TM gap above band 6 of a rectangular photonic crystal of round rods, with plane group p2gg

Light in the plane of an infinite crystal obeys −∇²E = (2πν)² εE, for the field perpendicular to the plane, where ν is 1 over the vacuum wavelength. The cell is spanned by perpendicular vectors of lengths 1 and 0.8. With centres in fractional coordinates, ε = 4 in discs of radius 0.11 centred at (0.15, 0.1), (0.35, 0.6), (0.65, 0.4) and (0.85, 0.9); ε = 4 in discs of radius 0.08 centred at (0, 1/2) and (1/2, 0); and ε = 1 elsewhere. Bound max ν₆(k) and min ν₇(k) over the Brillouin zone.

Bounds, including that on |k|, are rounded outwards (lower ones down, upper ones up). So are the percentages that bound gap/midgap, which come from the printed bounds on ν.

Wave vectors are listed in the reciprocal basis, so exp(2πi G·r) is periodic for integers G = (h, j), and |G|² = h² + 1.5625j². The discs fill f = 4×π×0.11²/0.8 ≈ 0.1901 and 2×π×0.08²/0.8 ≈ 0.05027 of the cell. So ε has mean 1.721 and Fourier coefficients 3 × Σ f F S, where F = 2J₁(x)/x at x = 2π|G| × radius, and S is the mean of exp(−2πi G·r) over the centres. These are the first few, with each entry calculated from unrounded values:

G | G² | x | F | S | coefficient
(1, 0) | 1 | 0.69, 0.50 | 0.941, 0.969 | 0, 0 | 0
(0, 1) | 1.5625 | 0.86, 0.63 | 0.910, 0.951 | 0, 0 | 0
(1, 1) | 2.5625 | 1.11, 0.80 | 0.855, 0.921 | 0.476, −1 | 0.093
(2, 0) | 4 | 1.38, 1.01 | 0.779, 0.879 | −0.309, 1 | −0.005
(2, 1) | 5.5625 | 1.63, 1.19 | 0.703, 0.834 | −0.559, 0 | −0.224
(0, 2) | 6.25 | 1.73, 1.26 | 0.670, 0.815 | 0.309, 1 | 0.241
(1, 2) | 7.25 | 1.86, 1.35 | 0.625, 0.788 | −0.769, 0 | −0.274

Write [g] for a function's matrix in the kept plane waves. Ritz's method, with [ε], gives upper bounds. By Cauchy–Schwarz, multiplication by a positive g is at least the operator that is [1/g]⁻¹ on those waves and 0 on the rest. Apply that to g = c − ε, with a constant c > 4. The omitted waves then decouple and see ε = c. So replacing [ε] by c − [1/g]⁻¹ gives lower bounds, so long as each omitted wave has |k + G|² ≥ cν².

Symmetry and time reversal leave 1/4 of the zone, a quadrilateral with corners Γ = (0, 0), X = (1/2, 0), Y = (0, 1/2) and S = (1/2, 1/2). There |k| ≤ 0.801, so c = (least omitted |G| − 0.801)²/1.45², rounded down, serves up to ν = 1.45. Where a coarse search puts the edges:

waves | next G² | c | ν₆ at Γ | ν₇ at (3/8, 0) | time
15 | 6.25 | 1.37 | ≤ 1.103, no lower bound | ≤ 1.254, no lower bound | 4 ms
47 | 18.0625 | 5.65 | [1.002, 1.074] | [1.140, 1.232] | 11 ms
133 | 55.0625 | 20.8 | [1.0599, 1.0654] | [1.2136, 1.2193] | 36 ms
353 | 140.5625 | 58.1 | [1.0637, 1.0649] | [1.2174, 1.2186] | 0.3 s

With 353 waves, the symmetry points and corners have:

k | vacuum ν² | ν₆ | ν₇
Γ | 0, 1 (×2), 25/16 (×2), 41/16 (×4) | [1.063, 1.065] | [1.218, 1.220]
X | 1/4 (×2), 29/16 (×4), 9/4 (×2) | [1.008, 1.010] | [1.219, 1.221]
Y | 0.39 (×2), 1.39 (×4), 3.52 (×2) | [0.914, 0.915] | [1.359, 1.361]
S | 0.64 (×4), 2.64 (×4) | [1.049, 1.051] | [1.328, 1.330]

The quadratic form is convex in k. So on a triangle, the top Ritz value in the centre's six lowest states is greatest at a corner, and bounds ν₆ from above. Five triangles give ν₆ ≤ 1.1122:

corners | its ν there
Γ, (0, 1/4), (1/4, 1/4) | 1.1026, 1.0115, 1.0477
Γ, X, (1/4, 1/4) | 1.1061, 1.0577, 1.0724
(0, 1/4), Y, (1/4, 1/4) | 1.0047, 0.9299, 1.0692
(1/4, 1/4), Y, S | 1.0576, 0.9461, 1.1122
(1/4, 1/4), X, S | 1.0626, 1.0584, 1.0935

For ν₇, take the lower-bound form, replace it by its tangent in k at the centre, and add a large penalty, of rank six, on its own six lowest states there. The least eigenvalue is then at most ν₇², and concave in k, so it's least at a corner. Five triangles give ν₇ ≥ 1.1326:

corners | its ν there
Γ, (0, 1/4), (1/4, 1/4) | 1.1701, 1.2389, 1.2521
Γ, X, (1/4, 1/4) | 1.1773, 1.1601, 1.2374
(0, 1/4), Y, (1/4, 1/4) | 1.2469, 1.3370, 1.2566
(1/4, 1/4), Y, S | 1.2542, 1.3235, 1.2682
(1/4, 1/4), X, S | 1.2647, 1.1326, 1.2792

Now bisect the worst cell repeatedly, each half keeping its parent's bound if that is better.

triangles | max ν₆ ≤ | min ν₇ ≥ | gap/midgap ≥ | time
2 + 2 | 1.1500 | 1.0544 | not proved | 0.1 s
5 + 5 | 1.1122 | 1.1326 | 1.8% | 0.4 s
20 + 20 | 1.0710 | 1.2109 | 12.2% | 2.0 s
80 + 80 | 1.0649 | 1.2158 | 13.2% | 9.4 s

So 1.0649 < ν < 1.2158 has no TM mode. Conversely ν₆ ≥ 1.0637 at Γ and ν₇ ≤ 1.2171 at (7/16, 0), which encloses both edges and limits the ratio to 13.5%. Before rounding, the cutoff's uncertainty in those two levels makes up 94% of the enclosures' combined width. Those two Ritz states hold 79% and 38% of their electric energy where ε = 4.

TE modes fill this gap: band 6 runs from below 1.053 at Y to above 1.32 at Γ.

With 147 waves and other sizes:

radius | max ν₆ | min ν₇
0.095, 0.065 | [1.137, 1.148] | [1.277, 1.285]
0.105, 0.075 | [1.082, 1.092] | [1.233, 1.243]
0.115, 0.085 | [1.034, 1.043] | [1.183, 1.195]
0.125, 0.095 | [0.992, 1.000] | [1.131, 1.144]

Raising ε anywhere lowers every frequency, so 1.092 < ν < 1.183 stays free of TM modes even if each radius errs independently by up to 0.005.